Eleven strictly correlated electrons in a dome-shaped cloud with a Gaussian core

In continuous three-dimensional space, eleven electrons have a density ρ that is the sum of a part ∝ exp(−r²), holding 8, and a part ∝ (1 − r²/36) for r < 6, holding 3. Pairs at distance d repel with w = 1/d. V is the least mean repulsion of any plan, a joint distribution of the 11 positions with density ρ.

Bounds on V are rounded outwards (lower ones down, upper ones up), and percentages come from the printed numbers unless stated otherwise.

A first bound uses only ∫r²ρ = 8·1.5 + 3·(108/7) = 408/7. As Σ_{i<j} d² = 11Σ|r_i|² − |Σr_i|², the mean d² of the 55 pairs is at most (1/5)·(408/7) ≈ 11.66, and since w is falling and convex in d², V is at least 55 times w at that d²: V ≥ 16.1.

Upper bounds. The mean number N(r) within r is 1, 2, … at r = 0.587, 0.776, 0.932, 1.08, 1.24, 1.41, 1.65, 2.07, 3.27, 4.40. Cut ρ into 2200 thin shells of equal weight, deal them into 200 equally likely configurations, optimize each one's angles and rotate it at random. Placing electrons at N(r) = t, 1 + t, 2 + t, … for 0 < t < 1 gives V ≤ 25.060, the zigzag t, 2 − t, 2 + t, 4 − t, 4 + t, … gives 24.987, and annealing the deal gives 24.971 (5 s).

Lower bounds. Suppose w ≥ g = u(r) + u(r′) + Σ_{l≤L} K_l(r, r′) P_l(cos θ) at all radii and mutual angles θ, where each kernel K_l is positive semidefinite. Summed over all pairs and self-pairs, its term is a sum of squared multipole moments, which average at least those of ρ (zero for l > 0). So V ≥ 10∫ρu + ½∬ρρK₀ − ½Σ∫ρK_l(r, r). A semidefinite program finds g in 20 radial splines, and interval arithmetic checks it everywhere, lowering it slightly where needed. Gaps to the best plan are relative to its repulsion:
L | unknowns | V ≥ | gap | time | g at r = r′ = 1.3
0 | 210 | 19.248 | 23% | 4 s | 0.385
1 | 420 | 24.157 | 3.3% | 6 s | 0.540 + 0.216 cos θ
2 | 630 | 24.819 | 0.61% | 7 s | 0.586 + 0.286 cos θ + 0.085 P₂
3 | 840 | 24.926 | 0.18% | 9 s | 0.610 + 0.329 cos θ + 0.133 P₂ + 0.033 P₃
4 | 1050 | no gain | 0.18% | 9 s | 0.610 + 0.329 cos θ + 0.133 P₂ + 0.034 P₃
Terms of g under 0.0005 in size are left out.

So 24.926 ≤ V ≤ 24.971. What follows is uncertified. In the best plan, multipole fluctuations account for 3% of the unrounded gap (l = 1), 10% (l = 2) and 7% (l = 3). The rest is any other l, w − g on the plan's pairs, and discretization.

The bound's derivative approximates the Kantorovich potential v = δV/δρ; a trap −v would balance the repulsion. The last three columns are averages over the best plan, for an electron at r and for the count within r:
r | N(r) | ρ | v − v(5.4) | r² × outward force | distance to nearest neighbour | count's variance
0.33 | 0.20 | 1.3 | 5.75 | 0.15 | 1.0 | 0.16
0.48 | 0.58 | 1.1 | 5.50 | 0.44 | 1.0 | 0.24
0.72 | 1.67 | 0.86 | 4.99 | 1.20 | 1.1 | 0.43
0.9 | 2.79 | 0.65 | 4.56 | 1.95 | 1.1 | 0.77
1.1 | 4.13 | 0.44 | 4.08 | 2.84 | 1.2 | 0.19
1.2 | 4.77 | 0.35 | 3.85 | 3.28 | 1.2 | 0.38
1.4 | 5.93 | 0.21 | 3.41 | 4.08 | 1.3 | 0.37
1.7 | 7.18 | 0.087 | 2.83 | 5.12 | 1.5 | 0.34
2.3 | 8.27 | 0.014 | 1.94 | 6.57 | 1.9 | 0.24
3.6 | 9.27 | 0.0053 | 0.795 | 8.18 | 2.9 | 0.28
4.8 | 10.37 | 0.0030 | 0.207 | 8.85 | 4.0 | 0.25
5.4 | 10.81 | 0.0016 | 0 | 9.06 | 4.5 | 0.15

How closely the rounded series for g follow w at r = r′ = 1.3:
θ | w | L = 1 | L = 2 | L = 4
15° | 2.947 | 0.749 | 0.939 | 1.075
30° | 1.486 | 0.727 | 0.887 | 0.989
45° | 1.005 | 0.693 | 0.809 | 0.870
60° | 0.769 | 0.648 | 0.718 | 0.743
75° | 0.632 | 0.596 | 0.626 | 0.630
90° | 0.544 | 0.540 | 0.544 | 0.544
105° | 0.485 | 0.484 | 0.478 | 0.483
120° | 0.444 | 0.432 | 0.432 | 0.444
150° | 0.398 | 0.353 | 0.391 | 0.397
180° | 0.385 | 0.324 | 0.385 | 0.380

Each program's dual is a relaxed pair distribution. In any plan 11 + 2⟨Σ_{i<j} P_l(cos θ)⟩ is a mean square, but these distributions need to keep it nonnegative only for l ≤ L:
l | L = 1 | L = 2 | L = 4 | plan
1 | 0.04 | 0.1 | 0.1 | 0.2
2 | −38 | 1.9 | 1.1 | 0.9
3 | 23 | −26 | 4 | 4
4 | 43 | 49 | 20 | 22
5 | −2.2 | −4 | 20 | 6
6 | −9 | 29 | 6 | 15

Some of the plan's configurations, as radii and angles from the outermost, with their repulsion before rounding:
5.9 at 0°, 3.5 at 121°, 3.0 at 128°, 1.5 at 91°, 1.4 at 45°, 1.3 at 59°, 1.2 at 54°, 1.0 at 147°, 0.95 at 116°, 0.84 at 119°, 0.26 at 39°: repulsion 24.9
5.1 at 0°, 4.5 at 135°, 2.4 at 104°, 1.7 at 107°, 1.6 at 72°, 1.3 at 45°, 1.1 at 165°, 1.0 at 37°, 0.98 at 108°, 0.69 at 108°, 0.38 at 76°: repulsion 24.9
5.2 at 0°, 4.8 at 148°, 2.1 at 95°, 1.8 at 81°, 1.6 at 110°, 1.2 at 43°, 1.1 at 174°, 1.0 at 33°, 1.0 at 106°, 0.58 at 98°, 0.45 at 85°: repulsion 24.9
4.6 at 0°, 4.3 at 126°, 2.2 at 116°, 2.0 at 88°, 1.6 at 77°, 1.3 at 53°, 1.2 at 175°, 0.90 at 24°, 0.87 at 104°, 0.63 at 105°, 0.51 at 96°: repulsion 25.0
4.5 at 0°, 4.1 at 122°, 2.5 at 119°, 1.8 at 83°, 1.7 at 79°, 1.3 at 55°, 1.2 at 178°, 0.87 at 20°, 0.84 at 103°, 0.61 at 104°, 0.56 at 101°: repulsion 25.0